Density-matrix bounds for bismuthine (BiH₃) along its umbrella motion at Bi, (8e, 7o)

The model geometry is C3v, with these bond lengths in Å: each Bi–H 1.80. Angle: H1–Bi–H2 90°. The three bonds of Bi make equal angles θ with a plane through it, and are tilted rigidly, at fixed azimuths, to θ = 0°, 10°, 15°, 20°, 25°, 30° and 40°. At each point H is the Coulomb Hamiltonian of 8 electrons in the 7 natural orbitals of a ¹A′ CASSCF/def2-SVP (core potential on Bi) solution, with 9 inner orbitals (6 a′, 3 a″) kept full. This finite model is defined by its integrals in double precision, and its lower bounds say nothing about the continuum.

Orbitals at 40° (Cs labels; main atomic weights):
1 (a′): on Bi; Bi 6s 84%, H 1s 10%
2 (a′): σ(Bi–H); Bi 6p 59%, H 1s 39%
3 (a′): σ(Bi–H1); Bi 6p 44%, H1 1s 37%
4 (a″): σ(Bi–H2, Bi–H3); H2/H3 1s 55%, Bi 6p 44%
5 (a′): σ*(Bi–H1); Bi 6p 54%, H1 1s 30%
6 (a″): σ*(Bi–H2, Bi–H3); Bi 6p 54%, H2/H3 1s 45%
7 (a′): σ*(Bi–H); H 1s 48%, Bi 6p 37%

E(θ) is H's lowest singlet eigenvalue, in millihartree (mEh) from −215.245 hartree. The correlation energy will mean its depth below the restricted Hartree–Fock solution of H that is reached from Φ, the closed-shell determinant of these orbitals with most weight in that state. How do the lower bounds hold up along this path, and do MP2 or coupled cluster fall below them?

Energy bounds are rounded outwards (lower ones down, upper ones up), and MP2, CCSD and CCSD(T) energies towards E. The bounds' gaps, and the percentages that follow, come from the printed numbers.

⟨H⟩ is linear in the one- and two-electron density matrices (the moments), so its minimum under conditions that every state obeys is a lower bound, here certified in interval arithmetic. The minimizing moments are called the optimum. With annihilators a, occupations n = a†a and their total N, ⟨B†B⟩ ≥ 0 for any linear combination B of monomials aa (D), a†a† (Q) or a†a (G). For aaa (T1) or a†aa (T2), the three-electron terms cancel in ⟨B†B + BB†⟩ ≥ 0. The moments are spin-invariant, and obey the sum rules ⟨X(N − 8)⟩ = ⟨XS_z⟩ = 0 for X = 1 or a†a.

Full CI gives the trial state Ψ (¹A′), which is numerically exact, so the gaps below are the lower bounds' own slack.
θ | natural occupations | weight of Φ | correlation energy | E ≤
0° | 2.00 1.99 1.94 1.94 0.09 0.03 0.03 | 0.93 | 62.8 | 39.580
10° | 2.00 1.95 1.95 1.95 0.08 0.04 0.04 | 0.92 | 65.6 | −1.053
15° | 2.00 1.96 1.95 1.95 0.07 0.04 0.04 | 0.93 | 63.4 | −23.393
20° | 2.00 1.96 1.95 1.95 0.06 0.04 0.04 | 0.93 | 61.4 | −41.819
25° | 2.00 1.96 1.96 1.96 0.05 0.04 0.04 | 0.94 | 60.0 | −55.349
30° | 2.00 1.96 1.96 1.96 0.04 0.04 0.04 | 0.94 | 59.5 | −63.456
40° | 2.00 1.96 1.95 1.95 0.05 0.05 0.03 | 0.93 | 61.6 | −62.338

Lower bounds, with each gap as a share of the correlation energy:
θ | DQ | DQG | DQG+T1 | DQG+T1+T2
0° | −4.6 (70%) | 31.51 (13%) | 38.064 (2.4%) | 39.467 (0.18%)
10° | −55.3 (83%) | −7.16 (9.3%) | −2.994 (3.0%) | −1.133 (0.12%)
15° | −77.3 (85%) | −28.55 (8.1%) | −25.201 (2.9%) | −23.454 (0.096%)
20° | −93.5 (84%) | −46.24 (7.2%) | −43.487 (2.7%) | −41.865 (0.075%)
25° | −103.4 (80%) | −59.19 (6.4%) | −56.856 (2.5%) | −55.384 (0.058%)
30° | −106.3 (72%) | −67.05 (6.0%) | −64.765 (2.2%) | −63.483 (0.045%)
40° | −98.7 (59%) | −65.74 (5.5%) | −63.354 (1.6%) | −62.361 (0.037%)
mean seconds | 0.06 | 0.1 | 0.2 | 1.7

Next is the DQG optimum, uncertified. An eigenvalue is the least value of a condition's mean square over B with coefficients of norm 1 (– if above −10⁻⁵).
θ | DQG gap | largest difference from Ψ's occupations | T1 eigenvalue | T2 eigenvalue | gap closed by T1
0° | 8.07 | 0.014 | −0.010 | −0.017 | 81%
10° | 6.107 | 0.014 | −0.0067 | −0.012 | 68%
15° | 5.157 | 0.0088 | −0.0053 | −0.010 | 65%
20° | 4.421 | 0.0052 | −0.0053 | −0.0094 | 62%
25° | 3.841 | 0.0032 | −0.0053 | −0.0095 | 61%
30° | 3.594 | 0.0050 | −0.0046 | −0.0076 | 64%
40° | 3.402 | 0.0045 | −0.0033 | −0.0050 | 70%

At 0°, where the DQG gap is largest in mEh, Ψ has the leading weights |2222000⟩ 0.928, |2220200⟩ 0.015, |2202200⟩ 0.015 (digits are occupations of that point's natural orbitals, in order). The DQG optimum violates T1, for example on orbitals 3 [σ(Bi–H1)], 4 [σ(Bi–H2, Bi–H3)], 5 [σ*(Bi–H)], 6 [σ*(Bi–H1)] and 7 [σ*(Bi–H2, Bi–H3)]. Take B₁ = a₇↑a₆↑a₄↑ and B₂ = a₆↑a₅↑a₃↑ (braces are anticommutators).
rounded mean of | Ψ | DQG
{B₁†, B₁} = n₄↑n₆↑n₇↑ + (1−n₄↑)(1−n₆↑)(1−n₇↑) = 1 − n₄↑ − n₆↑ − n₇↑ + n₄↑n₆↑ + n₄↑n₇↑ + n₆↑n₇↑ | 0.0205 | 0.0209
{B₂†, B₂} = n₃↑n₅↑n₆↑ + (1−n₃↑)(1−n₅↑)(1−n₆↑) | 0.0032 | 0.0000
{B₁†, B₂} = −[n₆↑ + (1−n₆↑)]a†₄↑a†₇↑a₅↑a₃↑ = −a†₄↑a†₇↑a₅↑a₃↑ | 0.0080 | 0.0080
In the last column B₂ has a mean square of about zero, which by Cauchy–Schwarz leaves no room for such a cross term. For B = B₁ − 2B₂, ⟨B†B + BB†⟩ = 0.0209 + 4×0.0000 − 4×0.0080 = −0.0111, against 0.0013 in Ψ. Alone, this 2×2 block gives E ≥ 31.76, closing 3.1% of the gap.

That optimum also violates T2, for example on orbitals 4 [σ(Bi–H2, Bi–H3)], 5 [σ*(Bi–H)], 6 [σ*(Bi–H1)] and 7 [σ*(Bi–H2, Bi–H3)]. Take B₁ = a†₅↑a₇↑a₄↑ and B₂ = a†₆↑a₇↑a₄↑.
rounded mean of | Ψ | DQG
{B₁†, B₁} = n₄↑(1−n₅↑)n₇↑ + (1−n₄↑)n₅↑(1−n₇↑) = n₅↑ − n₄↑n₅↑ + n₄↑n₇↑ − n₅↑n₇↑ | 0.0255 | 0.0218
{B₂†, B₂} = n₄↑(1−n₆↑)n₇↑ + (1−n₄↑)n₆↑(1−n₇↑) | 0.0082 | 0.0009
{B₁†, B₂} = −[n₄↑n₇↑ − (1−n₄↑)(1−n₇↑)]a†₆↑a₅↑ = (1 − n₄↑ − n₇↑)a†₆↑a₅↑ | −0.0080 | −0.0080
In the last column the cross term's size exceeds the Cauchy–Schwarz limit √(0.0218×0.0009) = 0.0044. For B = B₁ + 2B₂, ⟨B†B + BB†⟩ = 0.0218 + 4×0.0009 − 4×0.0080 = −0.0066, against 0.0263 in Ψ. Alone, this 2×2 block gives E ≥ 31.56, closing 0.6% of the gap.

At 40°, Ψ has the leading weights |2222000⟩ 0.934, |2202200⟩ 0.0092, |2220020⟩ 0.0092. The DQG optimum violates T2, for example on orbitals 5 [σ*(Bi–H1)], 6 [σ*(Bi–H2, Bi–H3)] and 7 [σ*(Bi–H)]. Take B₁ = a†₅↓a₇↑a₆↑, B₂ = a†₆↓a₇↑a₅↑ and B₃ = a†₇↓a₆↑a₅↑.
rounded mean of | Ψ | DQG
{B₁†, B₁} = (1−n₅↓)n₆↑n₇↑ + n₅↓(1−n₆↑)(1−n₇↑) = n₅↓ − n₅↓n₆↑ − n₅↓n₇↑ + n₆↑n₇↑ | 0.0147 | 0.0165
{B₂†, B₂} = n₅↑(1−n₆↓)n₇↑ + (1−n₅↑)n₆↓(1−n₇↑) | 0.0147 | 0.0165
{B₃†, B₃} = n₅↑n₆↑(1−n₇↓) + (1−n₅↑)(1−n₆↑)n₇↓ | 0.0054 | 0.0044
{B₁†, B₂} = −[n₇↑ + (1−n₇↑)]a†₆↑a†₆↓a₅↓a₅↑ = −a†₆↑a†₆↓a₅↓a₅↑ | −0.0060 | −0.0062
{B₁†, B₃} = [n₆↑ + (1−n₆↑)]a†₇↑a†₇↓a₅↓a₅↑ = a†₇↑a†₇↓a₅↓a₅↑ | 0.0070 | 0.0093
{B₂†, B₃} = −[n₅↑ + (1−n₅↑)]a†₇↑a†₇↓a₆↓a₆↑ = −a†₇↑a†₇↓a₆↓a₆↑ | −0.0070 | −0.0093
For B = B₁ − B₂ − 2B₃, the last column gives ⟨B†B + BB†⟩ = 0.0165 + 0.0165 + 4×0.0044 + 2×0.0062 − 4×0.0093 − 4×0.0093 = −0.0114, against 0.0070 in Ψ. Alone, this 3×3 block gives E ≥ −65.70, closing 1.2% of the gap.

That optimum also violates T1, for example on orbitals 2 [σ(Bi–H)], 3 [σ(Bi–H1)], 4 [σ(Bi–H2, Bi–H3)], 5 [σ*(Bi–H1)], 6 [σ*(Bi–H2, Bi–H3)] and 7 [σ*(Bi–H)]. Take B₁ = a₅↑a₄↑a₂↑, B₂ = a₆↑a₃↑a₂↑ and B₃ = a₇↑a₄↑a₂↑.
rounded mean of | Ψ | DQG
{B₁†, B₁} = n₂↑n₄↑n₅↑ + (1−n₂↑)(1−n₄↑)(1−n₅↑) = 1 − n₂↑ − n₄↑ − n₅↑ + n₂↑n₄↑ + n₂↑n₅↑ + n₄↑n₅↑ | 0.0147 | 0.0155
{B₂†, B₂} = n₂↑n₃↑n₆↑ + (1−n₂↑)(1−n₃↑)(1−n₆↑) | 0.0147 | 0.0155
{B₃†, B₃} = n₂↑n₄↑n₇↑ + (1−n₂↑)(1−n₄↑)(1−n₇↑) | 0.0057 | 0.0027
{B₁†, B₂} = [n₂↑ + (1−n₂↑)]a†₄↑a†₅↑a₆↑a₃↑ = a†₄↑a†₅↑a₆↑a₃↑ | 0.0065 | 0.0092
{B₁†, B₃} = [n₂↑n₄↑ − (1−n₂↑)(1−n₄↑)]a†₅↑a₇↑ = −(1 − n₂↑ − n₄↑)a†₅↑a₇↑ | 0.0044 | 0.0039
{B₂†, B₃} = [n₂↑ + (1−n₂↑)]a†₃↑a†₆↑a₇↑a₄↑ = a†₃↑a†₆↑a₇↑a₄↑ | −0.0044 | −0.0039
For B = B₁ − B₂ − 2B₃, the last column gives ⟨B†B + BB†⟩ = 0.0155 + 0.0155 + 4×0.0027 − 2×0.0092 − 4×0.0039 − 4×0.0039 = −0.0078, against 0.0040 in Ψ. Alone, this 3×3 block gives E ≥ −65.71, closing 0.9% of the gap.

MP2, CCSD (iterated from the CISD amplitudes) and CCSD(T) are floating-point values for the same H, on the restricted Hartree–Fock solution that Φ relaxes to.
θ | HOMO–LUMO gap (hartree) | MP2 | CCSD | CCSD(T)
0° | 0.34 | 64.0 | 40.71 | 39.99
10° | 0.41 | 24.7 | −0.38 | −0.85
15° | 0.47 | 0.9 | −22.93 | −23.260
20° | 0.54 | −18.7 | −41.50 | −41.729
25° | 0.61 | −33.1 | −55.13 | −55.288
30° | 0.63 | −41.5 | −63.302 | −63.417
40° | 0.62 | −39.5 | −62.286 | −62.335
All the values shown lie above the upper bounds, and so above E.

One point's lower bound and another's upper bound enclose E(0°) − E(30°), which the trial energies put at 103.036.
conditions | at least | at most | width over that
DQG | 31.51 − (−63.456) = 94.966 | 39.580 − (−67.05) = 106.63 | 11%
DQG+T1 | 38.064 − (−63.456) = 101.52 | 39.580 − (−64.765) = 104.345 | 2.7%
DQG+T1+T2 | 39.467 − (−63.456) = 102.923 | 39.580 − (−63.483) = 103.063 | 0.14%
DQG+T1 proves that 30° is the lowest of these points in this orbital space, whereas DQG cannot rule out 40°.